Weighted Anderson clusters for a spin-(1, 2, ½) Heisenberg strip with three sites, two triangles and one square per cell

Each cell n ∈ ℤ has spins aₙ, bₙ and cₙ of lengths 1, 2 and ½ (ħ = 1), and

H = Σₙ [aₙ·bₙ + 0.75 (aₙ·cₙ + cₙ·aₙ₊₁ + bₙ·bₙ₊₁ + cₙ·cₙ₊₁) + aₙ·aₙ₊₁].

Bound the ground-state energy per cell, e, by sharing each coupling among its copies in a finite cluster, equally and then optimally.

Gaps come from the printed, rounded bounds.

If the translates of K add up to H, then e is at least K's lowest level. All bounds are verified and rounded outwards. On the consecutive sites a₁, b₁, c₁, a₂, b₂, c₂ (written a₁…c₂), equal shares give

K = (1/2) (a₁·b₁ + a₂·b₂) + (3/8) (a₁·c₁ + a₂·c₂) + (3/4) (c₁·a₂ + b₁·b₂ + c₁·c₂) + a₁·a₂.

The lowest sectors of K begin at −8.665 for total spin 0 (10 multiplets), −8.169 for 1 (26), −7.277 for 2 (33) and −5.758 for 3 (31). So e ≥ −8.665.

On c₁…c₃, equal shares give

K = (1/2) (a₂·b₂ + a₃·b₃) + (3/8) (a₂·c₂ + a₃·c₃ + c₁·a₂ + c₂·a₃ + c₁·c₂ + c₂·c₃) + a₂·a₃ + (3/4) b₂·b₃.

The lowest sectors of K begin at −8.549 for total spin ½ (36 multiplets), −8.050 for 3/2 (59), −7.207 for 5/2 (64) and −5.710 for 7/2 (54). So e ≥ −8.549.

The lowest multiplet has ⟨a₂·c₂⟩ = −0.03 and ⟨a₃·c₃⟩ = −0.21; ⟨c₁·a₂⟩ = −0.21 and ⟨c₂·a₃⟩ = −0.03. To first order, moving part of a positive coupling to a copy with a higher mean raises the level. Optimizing and rounding gives

K = 0.5 a₂·b₂ + 0.5 a₃·b₃ + 0.6 a₂·c₂ + 0.15 a₃·c₃ + 0.1 c₁·a₂ + 0.65 c₂·a₃ + a₂·a₃ + 0.75 b₂·b₃ + 0.375 c₁·c₂ + 0.375 c₂·c₃.

The lowest sectors of K begin at −8.5003 for total spin ½, −7.973 for 3/2, −7.158 for 5/2 and −5.676 for 7/2. So e ≥ −8.501. This cluster's −8.500 in the table below uses the shares before rounding.

Matrix-product states of bond dimension χ give e ≤ −6.789 (χ = 2), −7.097 (χ = 4), −7.239 (χ = 8), −7.304 (χ = 16), −7.326 (χ = 32) and −7.335 (χ = 48). For 6 of the 10 clusters tried, picked by their results, the table has the lower bound with equal shares, that level's total spin, and the bound with optimized shares. A gap is the distance to −7.335 as a fraction of |e| ≈ 7.335.

cluster | spins | states | equal shares | total spin | gap | optimized | gap | time
a₁…c₂ | 6 | 900 | −8.665 | 0 | 18% | −8.654 | 18% | 0.04 s
c₁…c₃ | 7 | 1800 | −8.549 | ½ | 17% | −8.500 | 16% | 0.05 s
a₁…a₃ | 7 | 2700 | −8.353 | 1 | 14% | −8.269 | 13% | 0.1 s
b₁…b₃ | 7 | 4500 | −8.000 | 2 | 9.1% | −7.968 | 8.6% | 0.1 s
b₁…c₃ | 8 | 9000 | −7.958 | 3/2 | 8.5% | −7.827 | 6.7% | 0.2 s
a₁…c₃ | 9 | 27000 | −7.826 | 3/2 | 6.7% | −7.700 | 5.0% | 2 s

So −7.700 ≤ e ≤ −7.335. The lower bound comes from the row a₁…c₃, by a separate certificate that is not printed. On a₁…a₃ optimizing gains 0.084. With the rest kept equal, reweighting aₙ·bₙ and aₙ·aₙ₊₁ alone recovers 33% of the unrounded gain; aₙ·cₙ and cₙ·aₙ₊₁ alone, 70% (separate gains need not add up).

On a₁…c₃, the rounded shares below, listed from left to right, prove e ≥ −7.701. This cluster's −7.700 in the table above uses the shares before rounding. At the optimum, some state of the lowest level gives all copies of a term one mean. The means are uncertified.

term | copies' means at equal shares | new shares | common mean at the optimum | trial state
aₙ·bₙ | −2.58, −2.19, −2.50 | 0.08, 0.82, 0.1 | −2.449 | −2.449
aₙ·cₙ | −0.03, 0.09, −0.40 | 0.26, 0.4, 0.09 | 0.007 | 0.163
cₙ·aₙ₊₁ | −0.10, −0.19 | 0.4, 0.35 | −0.165 | −0.263
aₙ·aₙ₊₁ | −1.29, −1.27 | 0.49, 0.51 | −1.223 | −1.139
bₙ·bₙ₊₁ | −4.81, −4.82 | 0.37, 0.38 | −4.740 | −4.471
cₙ·cₙ₊₁ | −0.67, −0.18 | 0.38, 0.37 | −0.471 | −0.426

With coupling J on aₙ·cₙ, cₙ·aₙ₊₁, bₙ·bₙ₊₁ and cₙ·cₙ₊₁, the cluster c₁…c₃ has these rounded best shares. The upper bounds use χ ≤ 16.

J | equal-share bound | shares of aₙ·bₙ | aₙ·cₙ | cₙ·aₙ₊₁ | cₙ·cₙ₊₁ | e ≥ | e ≤
0.375 | −6.240 | 0.5, 0.5 | 0.3, 0.075 | 0.1, 0.275 | 0.1875, 0.1875 | −6.225 | −5.467
1.125 | −10.916 | 0.5, 0.5 | 1, 0.125 | 0.25, 0.875 | 0.5625, 0.5625 | −10.816 | −9.188
1.5 | −13.333 | 0.5, 0.5 | 1.25, 0.25 | 0.25, 1.25 | 0.75, 0.75 | −13.154 | −11.106
2.25 | −18.300 | 0.5, 0.5 | 2.1, 0.15 | 0.1, 2.15 | 1.125, 1.125 | −17.870 | −15.025